The curvature of the energy in N for hard-core bosons on a cube

The bonds ⟨ij⟩ are 1–2, 1–4, 1–5, 2–3, 2–6, 3–4, 3–7, 4–8, 5–6, 5–8, 6–7, 7–8. N bosons, at most one to a site, have H = Σ [V nᵢnⱼ − t(bᵢ†bⱼ + bⱼ†bᵢ)]. With E(N) the lowest eigenvalue, is G = E(N + 1) + E(N − 1) − 2E(N) positive?
  (a) N = 2; t = 1; V = 1
  (b) N = 2; t = 1; V = −4

Bounds are rounded outwards (lower ones down, upper ones up). Percentages come from the rounded numbers as printed.

(a) Take N = 1. No off-diagonal element is positive, so by Perron–Frobenius some ground state is nonnegative and has every symmetry. Up to the site permutations (1 2 3 7 8 5)(4 6), (1 3)(5 7) and (1 6)(4 7), the amplitudes (with their weights) are ψ₁ on 10000000 (8). The weight w counts the configurations that share an amplitude. H is symmetric for the squared norm Σ wψ², and ⟨H⟩ = Σ wψ(Hψ)/Σ wψ². On the amplitudes, H acts as
  (Hψ)₁ = −3ψ₁
So E(1) = −3.

Take N = 2. The amplitudes (with their weights) are ψ₁ on 11000000 (12), ψ₂ on 10100000 (12), ψ₃ on 10000010 (4). Now
  (Hψ)₁ = ψ₁ − 4ψ₂
  (Hψ)₂ = −4ψ₁ − 2ψ₃
  (Hψ)₃ = −6ψ₂
For any positive ψ, the lowest level is a weighted average of the entry-by-entry ratios Hψ/ψ, as the overlap of ψ with that nonnegative ground state shows. So the least ratio is a lower bound (Barta), while ⟨H⟩ is an upper bound. ψ = (14, 21, 25) gives Hψ = (−70, −106, −126), with ratios of about −5, −5.05, −5.04. The least gives E(2) ≥ −106/21 ≥ −5.0477, and ⟨H⟩ = (−11760 − 26712 − 12600)/(2352 + 5292 + 2500) = −1596/317 ≤ −5.0347.

Take N = 3. The amplitudes (with their weights) are ψ₁ on 11100000 (24), ψ₂ on 11000010 (24), ψ₃ on 10100100 (8). Now
  (Hψ)₁ = −2ψ₂ − ψ₃
  (Hψ)₂ = −2ψ₁ − 2ψ₂ − 2ψ₃
  (Hψ)₃ = −3ψ₁ − 6ψ₂
ψ = (7, 12, 16) gives Hψ = (−40, −70, −93), with ratios of about −5.71, −5.83, −5.81. The least gives E(3) ≥ −35/6 ≥ −5.8334, and ⟨H⟩ = (−6720 − 20160 − 11904)/(1176 + 3456 + 2048) = −4848/835 ≤ −5.8059.

Hence G ≥ −5.8334 − 3 − 2·(−5.0347) = 1.236 and G ≤ −5.8059 − 3 − 2·(−5.0477) = 1.2895, a range of 4.2% of the uncertified numerical value 1.263. So G > 0, and at any chemical potential μ strictly between −2.0347 and −0.7987, E − μN is lower at N = 2 than at 1 or 3.

(b) Take N = 1. Up to the site permutations (1 2 3 7 8 5)(4 6), (1 3)(5 7) and (1 6)(4 7), the amplitudes (with their weights) are ψ₁ on 10000000 (8). Now
  (Hψ)₁ = −3ψ₁
So E(1) = −3.

Take N = 2. The amplitudes (with their weights) are ψ₁ on 11000000 (12), ψ₂ on 10100000 (12), ψ₃ on 10000010 (4). Now
  (Hψ)₁ = −4ψ₁ − 4ψ₂
  (Hψ)₂ = −4ψ₁ − 2ψ₃
  (Hψ)₃ = −6ψ₂
ψ = (37, 28, 24) gives Hψ = (−260, −196, −168), with ratios of about −7.03, −7, −7. The least gives E(2) ≥ −260/37 ≥ −7.0271, and ⟨H⟩ = (−115440 − 65856 − 16128)/(16428 + 9408 + 2304) ≤ −7.0157.

Take N = 3. The amplitudes (with their weights) are ψ₁ on 11100000 (24), ψ₂ on 11000010 (24), ψ₃ on 10100100 (8). Now
  (Hψ)₁ = −10ψ₁ − 2ψ₂ − ψ₃
  (Hψ)₂ = −2ψ₁ − 7ψ₂ − 2ψ₃
  (Hψ)₃ = −3ψ₁ − 6ψ₂
ψ = (29, 19, 17) gives Hψ = (−345, −225, −201), with ratios of about −11.90, −11.84, −11.82. The least gives E(3) ≥ −345/29 ≥ −11.8966, and ⟨H⟩ = (−240120 − 102600 − 27336)/(20184 + 8664 + 2312) ≤ −11.8759.

Hence G ≥ −11.8966 − 3 − 2·(−7.0157) = −0.8652 and G ≤ −11.8759 − 3 − 2·(−7.0271) = −0.8217, a range of 5.1% of the numerical value −0.845. So G < 0, and N = 2 minimizes E − μN at no chemical potential μ.